Ising model on the stacked triangular lattice: how to share the energy among clusters

The infinite stacked triangular lattice consists of the integer points (x, y, z), with metric R² = x² + xy + y² + 2z². Each site has a spin σ = ±1, and H = Σ J σᵢσⱼ − Σ h σᵢ, counting each pair once, with couplings labelled by symmetry class.

class | R² | example | pairs per site
1 | 1 | (0,0,0) to (1,0,0) | 3
2 | 2 | (0,0,0) to (0,0,1) | 1
3 | 3 | (0,0,0) to (1,0,1), Δz = ±1 | 6
3′ | 3 | (0,0,0) to (1,1,0), Δz = 0 | 3

Bound the ground-state energy per site, E₀, for (J₁, J₂, J₃, J₃′, h) = (4, −1, 1, 1, 30), (6, 3, 2, 1, 40) and (6, 4, −1, −3, 18).

With spatial averages M = ⟨σ⟩ and C = ⟨σᵢσⱼ⟩, the energy per site is E = 3J₁C₁ + J₂C₂ + 6J₃C₃ + 3J₃′C₃′ − hM. If a cluster's energy ε averages to E over its symmetry images, then E₀ ≥ min ε. Equal shares divide each coefficient by the number of such terms in the cluster. Optimized shares, from a linear program, move weight between terms that are congruent under the lattice's symmetries. Consistent marginals also allow differences of congruent products that are not in H, which average to zero too. Every bound is checked exactly on all states. The clusters need not be nested, and a site's letter also stands for its value.

sites | cluster | terms in M, C₁, C₂, C₃, C₃′ | states up to symmetry
6 | a (0,0,−1), b (1,−1,0), c (−1,0,0), d (0,0,0), e (0,1,0), f (0,0,1) | 6, 3, 2, 6, 3 | 24
9 | a (0,0,−1), b (0,−1,0), c (1,−1,0), d (−1,0,0), e (0,0,0), f (1,0,0), g (−1,1,0), k (0,1,0), l (0,0,1) | 9, 12, 2, 12, 6 | 78
12 | a (1,0,0), b (2,0,0), c (0,1,0), d (2,1,0), e (0,2,0), f (1,2,0), g (1,0,1), k (2,0,1), l (0,1,1), m (2,1,1), o (0,2,1), p (1,2,1) | 12, 12, 6, 12, 12 | 237
14 | a (1,0,0), b (2,0,0), c (0,1,0), d (1,1,0), e (2,1,0), f (0,2,0), g (1,2,0), k (1,0,1), l (2,0,1), m (0,1,1), o (1,1,1), p (2,1,1), r (0,2,1), s (1,2,1) | 14, 24, 7, 24, 12 | 904

The 6-site cluster can be checked by hand. The table below lists its states up to symmetry, with their sums of the terms in M, C₁, C₂, C₃, C₃′, and their energies.
For (4, −1, 1, 1, 30), equal shares for (M, C₁, C₂, C₃, C₃′) are (−5, 4, −1/2, 1, 1), which gives ε₁ ≥ −22. Adding (3/2)(a + f) − (1/5)(b + c + e) − (12/5)d, which averages to 0, gives ε₁′ ≥ −86/5.
For (6, 3, 2, 1, 40), equal shares are (−20/3, 6, 3/2, 2, 1), which gives ε₂ ≥ −98/3. Adding (13/6)(a + f) − (13/3)d, which averages to 0, gives ε₂′ ≥ −24.
For (6, 4, −1, −3, 18), equal shares are (−3, 6, 2, −1, −3), which gives ε₃ ≥ −49. Adding 3(a + f) − 6d, which averages to 0, gives ε₃′ ≥ −37.

abcdef | sums of its terms | 2ε₁ | 5ε₁′ | 6ε₂ | 3ε₂′ | ε₃ | ε₃′
++++++ | 6, 3, 2, 6, 3 | −20 | −50 | −24 | −12 | −11 | −11
+++++− | 4, 3, 0, 0, 3 | −10 | −40 | −34 | −30 | −3 | −9
++++−+ | 4, 1, 2, 2, −1 | −32 | −78 | −88 | −44 | −1 | −1
++++−− | 2, 1, 0, 0, −1 | −14 | −48 | −50 | −38 | 3 | −3
+++−++ | 4, −3, −2, 6, 3 | −44 | −86 | −196 | −72 | −49 | −37
+++−+− | 2, −3, 0, 0, 3 | −38 | −86 | −170 | −72 | −33 | −27
+++−−+ | 2, −1, −2, 2, −1 | −24 | −34 | −116 | −32 | −15 | −3
+++−−− | 0, −1, 0, 0, −1 | −10 | −14 | −42 | −8 | −3 | 3
++−+−+ | 2, −1, 2, −2, −1 | −36 | −86 | −128 | −64 | −3 | −3
++−+−− | 0, −1, 0, 0, −1 | −10 | −36 | −42 | −34 | −3 | −9
++−−−+ | 0, 1, −2, −2, −1 | 4 | 38 | −12 | 20 | 7 | 19
++−−−− | −2, 1, 0, 0, −1 | 26 | 78 | 110 | 68 | 15 | 21
+−−+−+ | 0, −3, 2, −6, 3 | −32 | −74 | −144 | −72 | −17 | −17
+−−+−− | −2, −3, 0, 0, 3 | 2 | −4 | −10 | −18 | −21 | −27
+−−−−+ | −2, 3, −2, −6, 3 | 40 | 130 | 116 | 84 | 17 | 29
+−−−−− | −4, 3, 0, 0, 3 | 70 | 190 | 286 | 156 | 21 | 27
−++++− | 2, 3, −2, −6, 3 | 0 | −30 | −44 | −48 | 5 | −7
−+++−− | 0, 1, −2, −2, −1 | 4 | −18 | −12 | −32 | 7 | −5
−++−+− | 0, −3, 2, −6, 3 | −32 | −86 | −144 | −72 | −17 | −17
−++−−− | −2, −1, 2, −2, −1 | 4 | 6 | 32 | 16 | 9 | 9
−+−+−− | −2, −1, −2, 2, −1 | 16 | 14 | 44 | −4 | −3 | −15
−+−−−− | −4, 1, 2, 2, −1 | 48 | 118 | 232 | 116 | 23 | 23
−−−+−− | −4, −3, −2, 6, 3 | 36 | 66 | 124 | 36 | −25 | −37
−−−−−− | −6, 3, 2, 6, 3 | 100 | 250 | 456 | 228 | 25 | 25

For (4, −1, 1, 1, 30), take σ = −1 only at (0,0,0), with periods (0,0,1), (2,0,0), (0,2,0) (4-site cell). Its moments (M, C₁, C₂, C₃, C₃′) are (1/2, 0, 1, 0, 0), so E₀ ≤ −16. The table gives a lowest state of each cluster under equal shares, and its lower bounds. Gaps, in brackets, are relative to the ordering energy (a uniformly random configuration’s energy minus this one’s), 16. Consistent marginals gain nothing over optimized shares on these clusters. An entry “same” repeats the bound to its left.

sites | lowest state | equal | optimized
6 | +++−++ | −22 (38%) | −86/5 (7.5%)
9 | +++−+−+++ | −50/3 (4.2%) | −16
12 | ++−−++++−−++ | −18 (13%) | same
14 | +++−++++++−+++ | −136/7 (21%) | −16

So E₀ = −16. On 6 sites equal shares pick +++−++, which, averaged over the cluster's symmetries, gives ⟨d⟩ = −1 but ⟨a⟩ = 1, although these are congruent.

For (6, 3, 2, 1, 40), take σ = −1 only where x − y ≡ 0 mod 3 (3-site cell). Its moments are (1/3, −1/3, 1, −1/3, 1), so E₀ ≤ −52/3. Gaps, in brackets, are relative to the ordering energy, 52/3. Consistent marginals gain nothing over optimized shares on these clusters.

sites | lowest state | equal | optimized
6 | +++−++ | −98/3 (88%) | −24 (38%)
9 | +++−−−+++ | −58/3 (12%) | −52/3
12 | +−−++−+−−++− | −24 (38%) | same
14 | +++−++++++−+++ | −158/7 (30%) | −52/3

So E₀ = −52/3.

For (6, 4, −1, −3, 18), take σ = −1 only where x − y − z ≡ 0 mod 3 (3-site cell). Its moments are (1/3, −1/3, −1/3, 1/3, 1), so E₀ ≤ −73/3. Gaps, in brackets, are relative to the ordering energy, 73/3. Consistent marginals gain nothing over optimized shares on these clusters.

sites | lowest state | equal | optimized
6 | +++−++ | −49 (101%) | −37 (52%)
9 | ++++−++++ | −33 (36%) | −73/3
12 | +−−++−−++−−+ | −37 (52%) | same
14 | +−−+++−−+++−−+ | −185/7 (8.6%) | −73/3

So E₀ = −73/3.

The linear programs for the two largest clusters took 0.1 s on 12 sites and 0.5 s on 14 sites.